Concavity between exact solutions for a sextic potential in three dimensions

(a) A particle in three dimensions has H = −∇² + V with V = 9r⁶ − 6r⁴ − 26r² (ħ²/2m = 1). E₀ is its lowest energy with angular momentum ℓ = 1. Enclose E₀ using nearby potentials whose lowest states are known in closed form.
(b) As in (a), with V = 9r⁶ − 6r⁴ − 32r² and ℓ = 2.
(c) As in (a), with V = 9r⁶ − 6r⁴ − 38r² and ℓ = 3.

Bounds, including those on roots, are rounded outwards (lower ones down, upper ones up). Gaps and percentages come from the rounded numbers as printed.

(a) Writing ψ = rYf(r), with Y a spherical harmonic, makes f a radial function in 5 dimensions, with ∇²f = f″ + 4f′/r and weight r⁴.

Let λ be the coefficient of r² in V, here −26. The lowest level E(λ) is a minimum of linear functions, so it is concave. With φ = e^(r²/2 − 3r⁴/4),
  Hφ = [(λ + 20)r² − 5]φ
  H(r²φ) = [(λ + 32)r⁴ − 9r² − 10]φ
  H(r⁴φ) = [(λ + 44)r⁶ − 13r⁴ − 28r²]φ
At λ = −12N − 20, H keeps polynomials of degree N in r², times φ. The N + 1 eigenfunctions so found have at most N nodes, so they are the lowest.

N = 0, λ = −20: E = −5.

N = 1, λ = −32: the matrix [[−5, −10], [−12, −9]] has the characteristic polynomial E² + 14E − 75, with lowest root −7 − 2√31, between −18.1356 and −18.1355.

N = 2, λ = −44: the matrix [[−5, −10, 0], [−24, −9, −28], [0, −12, −13]] has the characteristic polynomial (E − 15)(E² + 42E + 281), with lowest root −21 − 4√10, between −33.6492 and −33.6491.

The chord from N = 0 to 1 lies under the curve, so E₀ ≥ (1/2)(−5) + (1/2)(−18.1356) ≥ −11.5678. The chord from N = 2 to 1, continued, lies over it: E₀ ≤ (3/2)(−18.1355) − (1/2)(−33.6492) ≤ −10.3786.

A trial state does better. Take f = φ = r⁴ e^(−3r²), so that f′/φ = 4/r − 6r. Averaging over the normalized φ², ⟨rⁿ⁺²⟩/⟨rⁿ⟩ = (n + 13)/12, so ⟨1/r²⟩ = 12/11, ⟨r²⟩ = 13/12, ⟨r⁴⟩ = 65/48 and ⟨r⁶⟩ = 1105/576. Then
  kinetic = ⟨36r² − 48 + 16/r²⟩ = 39 − 48 + 192/11 = 93/11
  potential = ⟨9r⁶ − 6r⁴ − 26r²⟩ = 1105/64 − 65/8 − 169/6 = −3653/192
and E₀ ≤ 93/11 − 3653/192 = −22327/2112 < −10.5714.

So −11.5678 ≤ E₀ ≤ −10.5714, a gap of 7.7% of the height above the bottom of the well (13.0). Numerically (uncertified) E₀ ≈ −11.26042. On the same scale the lower bound misses it by 2.4%, and the upper bounds −10.3786 and −10.5714 by 6.8% and 5.3%.

(b) Writing ψ = r²Yf(r), with Y a spherical harmonic, makes f a radial function in 7 dimensions, with ∇²f = f″ + 6f′/r and weight r⁶.

Let λ be the coefficient of r² in V, here −32. With φ = e^(r²/2 − 3r⁴/4),
  Hφ = [(λ + 26)r² − 7]φ
  H(r²φ) = [(λ + 38)r⁴ − 11r² − 14]φ
  H(r⁴φ) = [(λ + 50)r⁶ − 15r⁴ − 36r²]φ
At λ = −12N − 26, H keeps polynomials of degree N in r², times φ.

N = 0, λ = −26: E = −7.

N = 1, λ = −38: the matrix [[−7, −14], [−12, −11]] has the characteristic polynomial E² + 18E − 91, with lowest root −9 − 2√43, between −22.1149 and −22.1148.

N = 2, λ = −50: the matrix [[−7, −14, 0], [−24, −11, −36], [0, −12, −15]] has the characteristic polynomial E³ + 33E² − 421E − 6909, with lowest root between −39.2418 and −39.2417.

The chord from N = 0 to 1 lies under the curve, so E₀ ≥ (1/2)(−7) + (1/2)(−22.1149) ≥ −14.5575. The chord from N = 2 to 1, continued, lies over it: E₀ ≤ (3/2)(−22.1148) − (1/2)(−39.2418) ≤ −13.5513.

A trial state does better. Take f = φ = r⁴ e^(−3r²), so that f′/φ = 4/r − 6r. Averaging over the normalized φ², ⟨rⁿ⁺²⟩/⟨rⁿ⟩ = (n + 15)/12, so ⟨1/r²⟩ = 12/13, ⟨r²⟩ = 5/4, ⟨r⁴⟩ = 85/48 and ⟨r⁶⟩ = 1615/576. Then
  kinetic = ⟨36r² − 48 + 16/r²⟩ = 45 − 48 + 192/13 = 153/13
  potential = ⟨9r⁶ − 6r⁴ − 32r²⟩ = 1615/64 − 85/8 − 40 = −1625/64
and E₀ ≤ 153/13 − 1625/64 = −11333/832 < −13.6213.

So −14.5575 ≤ E₀ ≤ −13.6213, a gap of 5.3% of the height above the bottom of the well (17.7). Numerically (uncertified) E₀ ≈ −14.30026. On the same scale the lower bound misses it by 1.5%, and the upper bounds −13.5513 and −13.6213 by 4.2% and 3.8%.

(c) Writing ψ = r³Yf(r), with Y a spherical harmonic, makes f a radial function in 9 dimensions, with ∇²f = f″ + 8f′/r and weight r⁸.

Let λ be the coefficient of r² in V, here −38. With φ = e^(r²/2 − 3r⁴/4),
  Hφ = [(λ + 32)r² − 9]φ
  H(r²φ) = [(λ + 44)r⁴ − 13r² − 18]φ
  H(r⁴φ) = [(λ + 56)r⁶ − 17r⁴ − 44r²]φ
At λ = −12N − 32, H keeps polynomials of degree N in r², times φ.

N = 0, λ = −32: E = −9.

N = 1, λ = −44: the matrix [[−9, −18], [−12, −13]] has the characteristic polynomial E² + 22E − 99, with lowest root −11 − 2√55, between −25.8324 and −25.8323.

N = 2, λ = −56: the matrix [[−9, −18, 0], [−24, −13, −44], [0, −12, −17]] has the characteristic polynomial E³ + 39E² − 469E − 10107, with lowest root between −44.4359 and −44.4358.

The chord from N = 0 to 1 lies under the curve, so E₀ ≥ (1/2)(−9) + (1/2)(−25.8324) ≥ −17.4162. The chord from N = 2 to 1, continued, lies over it: E₀ ≤ (3/2)(−25.8323) − (1/2)(−44.4359) ≤ −16.5305.

A rough trial state does no better. Take f = φ = r⁸ e^(−9r²/2), so that f′/φ = 8/r − 9r. Averaging over the normalized φ², ⟨rⁿ⁺²⟩/⟨rⁿ⟩ = (n + 25)/18, so ⟨1/r²⟩ = 18/23, ⟨r²⟩ = 25/18, ⟨r⁴⟩ = 25/12 and ⟨r⁶⟩ = 725/216. Then
  kinetic = ⟨81r² − 144 + 64/r²⟩ = 225/2 − 144 + 1152/23 = 855/46
  potential = ⟨9r⁶ − 6r⁴ − 38r²⟩ = 725/24 − 25/2 − 475/9 = −2525/72
and E₀ ≤ 855/46 − 2525/72 = −27295/1656 < −16.4824.

So −17.4162 ≤ E₀ ≤ −16.5305, a gap of 3.8% of the height above the bottom of the well (23.1). Numerically (uncertified) E₀ ≈ −17.19118. On the same scale the lower bound misses it by 0.97%, and the upper bounds −16.5305 and −16.4824 by 2.9% and 3.1%.